The spatial extent of H₂GeS from energy bounds alone

H₂GeS is planar (yz), with Ge–S in that order along the twofold axis z. It has Ge–H = 1.55 Å, Ge–S = 2.04 Å and ∠HGeS = 124°. Ĥ is the Coulomb Hamiltonian of 10 electrons (40 more are frozen) in 9 orbitals: 12a₁² 5b₂² 13a₁² 5b₁² 6b₂² of Hartree–Fock (RHF) in cc-pVDZ, and the 4 virtual combinations closest to the STO-3G space. Its rounded integrals define a finite-basis problem, not the continuum one. Energies are in mEh, with totals counted from E(RHF) = −2474.024 Eh. The Fock levels are 12a₁ −696 (50% on Ge), 5b₂ −520 (55% on H), 13a₁ −452 (60% on S), 5b₁ −362 (74% on S), 6b₂ −349 (90% on S), 6b₁ 99 (74% on Ge), 14a₁ 238, 7b₂ 422 (58% on Ge) and 15a₁ 450 (58% on Ge). Percentages are uncertified weights of orbitals on sets of like atoms and, below, of vectors in excitations i → a of the RHF determinant (only the largest are listed).

ψ is the lowest of 1408 ¹A₁ states (in C₂v), and A is the spatial extent, Σr² over the 10 active electrons, about the centre of nuclear charge (in a₀²). Operators are projected on these states. Enclose ⟨A⟩ in ψ from the concavity of the lowest energy of Ĥ + λA, using a sharp floor under the second level and these trial states, found anew at each λ in fixed orbitals: Ritz vectors in the Hartree–Fock determinant's Krylov spaces. Bounds are rounded outwards. Widths are taken from the printed bounds; other table entries, intermediate steps and diagnostics use unrounded values.

As exceptions, the worked example's bounds on ⟨A⟩, its δ, each λ* and ratios quoted in the text come from the printed numbers. The Ritz bound U is rounded up, and Temple's L down.

Shell by shell, RHF gives 2×11.656 (12a₁) + 2×12.943 (5b₂) + 2×12.290 (13a₁) + 2×10.810 (5b₁) + 2×12.282 (6b₂) ≈ 119.96. A's spectrum lies between A₋ = 79.8 and A₊ = 142. With ψ as a trial state, the lowest ¹A₁ level of Ĥ + λ(A − 120) obeys E₀(λ) ≤ E₀(0) + λ(⟨A⟩ − 120). So ⟨A⟩ is enclosed by a Ritz bound U ≥ E₀(0) and Temple's L = E − σ²/(β − E) ≤ E₀(±λ), where E and σ are a trial state's mean energy and spread. β is the second level (at λ = 0, 80% 5b₁ → 6b₁) rounded down, and is proved by an untimed Cholesky factorization after lifting the lowest state. λ is in mEh per a₀².

Krylov 4 (4 functions) has U = −62.71. At λ = 5, L = −68.512 − 41.618²/(167 + 68.512) ≈ −75.87, so ⟨A⟩ ≥ 120 + (−75.87 + 62.71)/5 ≈ 117.3. At λ = −5, L = −62.803 − 37.568²/(184 + 62.803) ≈ −68.53, so ⟨A⟩ ≤ 120 + (−62.71 + 68.53)/5 ≈ 121.2.
λ | E | σ | β | L | ⟨A⟩
−20 | −96.50 | 48.0 | 168 | −105.21 | ≤ 122.2
−10 | −68.60 | 38.6 | 184 | −74.49 | ≤ 121.2
−5 | −62.80 | 37.6 | 184 | −68.53 | ≤ 121.2
−2 | −62.05 | 38.1 | 181 | −68.04 | ≤ 122.7
−1 | −62.26 | 38.5 | 180 | −68.38 | ≤ 125.7
0 | −62.71 | 38.9 | 179 | −68.98 | –
1 | −63.39 | 39.4 | 177 | −69.85 | ≥ 112.8
2 | −64.31 | 39.9 | 175 | −70.97 | ≥ 115.8
5 | −68.51 | 41.6 | 167 | −75.87 | ≥ 117.3
10 | −80.37 | 44.9 | 150 | −89.11 | ≥ 117.3
20 | −122.76 | 52.3 | 98 | −135.18 | ≥ 116.3

Summed over excited states, the uncertified curvature −E₀″(0) is χ = 2×3.26²/684 (28% 5b₂ 5b₁ → 6b₁ 7b₂) + 2×6.74²/714 (27% 5b₂ → 7b₂) + 2×3.94²/720 (24% 13a₁ 5b₁ → 6b₁ 14a₁) + 2×2.12²/749 (22% 5b₁² → 14a₁²) + … ≈ 0.238. If the uncertainty δ = U − L(0) = 6.27 and χ stayed constant, ±λ would give a width of 2δ/λ + χλ, which is least, 3.5, at λ* = √(12.54/0.238) ≈ 7.3. Of the actual 3.9, rounding aside, about 53% comes from the errors of L, 31% from curvature and the rest from the error of U. Upper bounds E cannot replace L: doing so at λ = ±0.2 would claim [119.412, 119.459], and miss the true 119.390.

For each trial space, trying round λ in a range set by λ*, the excitation gap and A's spread, and with the width in units of 0.571, the distance from RHF's 119.961 to the uncertified true 119.390:
trial | dimension | ms each | δ | λ* | best λ tried | lower | upper | width
RHF | 1 | <0.1 | 380 | 57 | 10, −20 | A₋ | A₊ | 110
Krylov 2 | 2 | 2 | 50 | 20 | 10, −20 | 111 | 127 | 28
Krylov 4 | 4 | 4 | 6.3 | 7.3 | ±5 | 117.3 | 121.2 | 6.8
Krylov 6 | 6 | 5 | 2.0 | 4.1 | ±5 | 118.3 | 120.4 | 3.7
Krylov 8 | 8 | 6 | 0.68 | 2.4 | ±2 | 118.7 | 120.0 | 2.3
Krylov 12 | 12 | 9 | 0.034 | 0.53 | ±0.5 | 119.26 | 119.52 | 0.46
Krylov 16 | 16 | 12 | 0.00043 | 0.060 | ±0.05 | 119.375 | 119.405 | 0.053

From Krylov 4 to Krylov 16, δ shrinks 15000-fold and the width 130-fold. The RHF value, 119.9606, is first excluded by Krylov 12, and Krylov 16 proves that correlation in this space lowers ⟨A⟩ by 0.555 to 0.586 a₀². Of the uncertified shift, −0.571, changes of occupation (chiefly 5b₂ −0.028, 13a₁ −0.029, 5b₁ −0.053, 6b₁ +0.056 and 14a₁ +0.042) supply −0.283. The other −0.288 is off-diagonal, A_pq times the density matrix, with its largest terms from 5b₁–6b₁ (2×1.54×(−0.0790) ≈ −0.24), 12a₁–14a₁ (2×4.34×(−0.0241) ≈ −0.21) and 13a₁–15a₁ (2×3.03×0.0222 ≈ 0.13).

Varying Ge–S, with new orbitals but λ kept near its best value above, Krylov 16 gives:
Ge–S | RHF value | β − U | δ | λ | lower | upper
1.80 Å | 110.15 | 310 | 9.3×10⁻⁵ | ±0.05 | 109.758 | 109.772
2.04 Å | 119.96 | 243 | 0.00043 | ±0.05 | 119.375 | 119.405
2.40 Å | 135.55 | 160 | 0.0042 | ±0.2 | 134.65 | 134.77
2.80 Å | 154.09 | 86 | 0.16 | ±0.5 | 152.82 | 153.71
3.30 Å | 180.44 | 33 | 8.3 | ±0.5 | 161 | 195

So ⟨A⟩ rises at each step from 1.80 Å to 3.30 Å.